Deep tunnelling of CF₃ in trifluoronitrosomethane

The CF₃ group of trifluoronitrosomethane (SMILES O=NC(F)(F)F) turns about its C–N bond. In cm⁻¹, on 2π-periodic functions,

H = −1.91 d²/dφ² + V, V = 258(1 − cos 3φ)/2 + 2(1 − cos 6φ)/2.

V was fitted to MP2/def2-TZVPP energies along a relaxed scan, and F = 1.91 comes from the reduced moment of inertia; the rounded numbers define H.

The ground state, of energy E₀, has period 2π/3. The lowest level whose state gains a phase exp(2πi/3) over that angle lies higher by δ. Bound δ without subtracting two energies. All claims are about this model, not about experiment.

Bounds on E₀, δ and the integrals M and R are rounded outwards (lower ones down, upper ones up), but the tabulated q± and ψ± to the nearest. Ratios, percentages and bounds on δ come from the printed numbers.

Put θ = 3φ, let ψ be the ground state, and write M = ∫ψ² dθ and R = ∫ψ⁻² dθ over one period. Write the other state as fψ, with f(θ + 2π) = exp(2πi/3)f(θ). Then δ = min 17.19∫ψ²|f′|²/∫ψ²|f|². Over any period f changes by √3|f|, so by Cauchy–Schwarz 3|f|² ≤ R∫ψ²|f′|², and δ ≥ 51.57/(MR). Since 4·2 < 258, V rises all the way from θ = 0 to π, and ψ falls. Now try f = 1 + (exp(2πi/3) − 1)t, with t(θ) = R⁻¹∫₀^θ ψ⁻². It has |f|² = 1 − 3t(1 − t), and ψ²t ≤ θ/R up to π, so ∫ψ²|f|² ≥ M − 3π²/R and δ ≤ 51.57/(MR − 3π²).

A rough E₀ is enough. With c = cos θ, exp(1.83c) has local energy 73.43241 − 97.5423c + 55.56759c² ≥ 30.6, which is Barta's lower bound. The state cos^6(θ/2) has ⟨c⟩ = 6/7 and energy 17.19·6²/44 + 258/14 + 2·13/(7·8) ≈ 14.06 + 18.43 + 0.46. So 30.6 ≤ E₀ ≤ 33.

Start at the barrier top with ψ = 1, ψ′ = 0, and follow ψ″ = qψ, q = (V − E₀)/17.19, into the well. By Sturm's comparison a larger q makes ψ larger. On 8 steps of 22.5°, use q₊ = (max V − 30.6)/17.19 or q₋ = (min V − 33)/17.19, with values of ψ± at each step's end:

θ | V | q₋ | q₊ | ψ₋ | ψ₊
180° to 157.5° | 258.0 to 248.5 | 12.53 | 13.23 | 2.13 | 2.21
157.5° to 135° | 248.5 to 221.2 | 10.95 | 12.67 | 7.62 | 8.55
135° to 112.5° | 221.2 to 180.1 | 8.556 | 11.09 | 25.4 | 32.5
112.5° to 90° | 180.1 to 131.0 | 5.701 | 8.695 | 71.5 | 110
90° to 67.5° | 131.0 to 81.3 | 2.812 | 5.841 | 162 | 312
67.5° to 45° | 81.3 to 38.8 | 0.3364 | 2.952 | 285 | 716
45° to 22.5° | 38.8 to 10.1 | −1.331 | 0.4760 | 382 | 1280
22.5° to 0° | 10.1 to 0.0 | −1.920 | −1.192 | held | 1750

The first entries are cosh(3.540π/8) and cosh(3.637π/8). ψ₋ is held constant from the step on which it would turn down, since the true ψ keeps rising. Integrating exactly, M ≤ 2∫ψ₊² ≤ 2910000 and R ≤ 2∫ψ₋⁻² ≤ 0.568, which already proves δ ≥ 3.12×10⁻⁵ cm⁻¹. The table refines the steps, and its starred rows use 32.606 ≤ E₀ ≤ 32.607, from 11 plane waves and a Schur complement.

steps | M | R | δ | upper/lower | time
8 | [257000, 2910000] | [0.550, 0.568] | [3.12×10⁻⁵, 0.000365] | 12 | 1 ms
20 | [544000, 1560000] | [0.5516, 0.5585] | [5.91×10⁻⁵, 0.000172] | 2.9 | 2 ms
100 | [788000, 1100000] | [0.5525, 0.5563] | [8.42×10⁻⁵, 0.000119] | 1.41 | 8 ms
500 | [848000, 1030000] | [0.5527, 0.5560] | [9.00×10⁻⁵, 0.000111] | 1.23 | 40 ms
2500 | [860000, 1010000] | [0.5528, 0.5559] | [9.18×10⁻⁵, 0.000109] | 1.19 | 200 ms
2500* | [881900, 888500] | [0.555363, 0.555393] | [0.00010450, 0.00010530] | 1.0077 | 200 ms
20000* | [884780, 885650] | [0.5553759, 0.5553808] | [0.00010484, 0.00010496] | 1.0011 | 1.3 s

At 2500 steps the rough E₀ accounts for 96% of ln(upper/lower). In the end E₀ is known to 0.001 cm⁻¹ and δ to 1.2×10⁻⁷, or 0.11% of itself; subtraction would need both levels to 9 digits (uncertified, it gives 0.00010490). Half a tunnelling period of the CF₃ group in trifluoronitrosomethane is about 1.6×10⁻⁷ s. Mathieu's deep-well formula 103.14·√(2/π)·s^(3/4)·exp(−4√s), with s = 258/17.19 ≈ 15.0087 and the term 2(1 − cos 6φ)/2 ignored, gives 0.000117, or 1.12 times the lower bound.

Gaps and ratios use the printed bounds unless stated. Intermediate decimals and uncertified values are each rounded from full precision. The final bounds are the row with 20000 steps, and the worked staircase is the first row.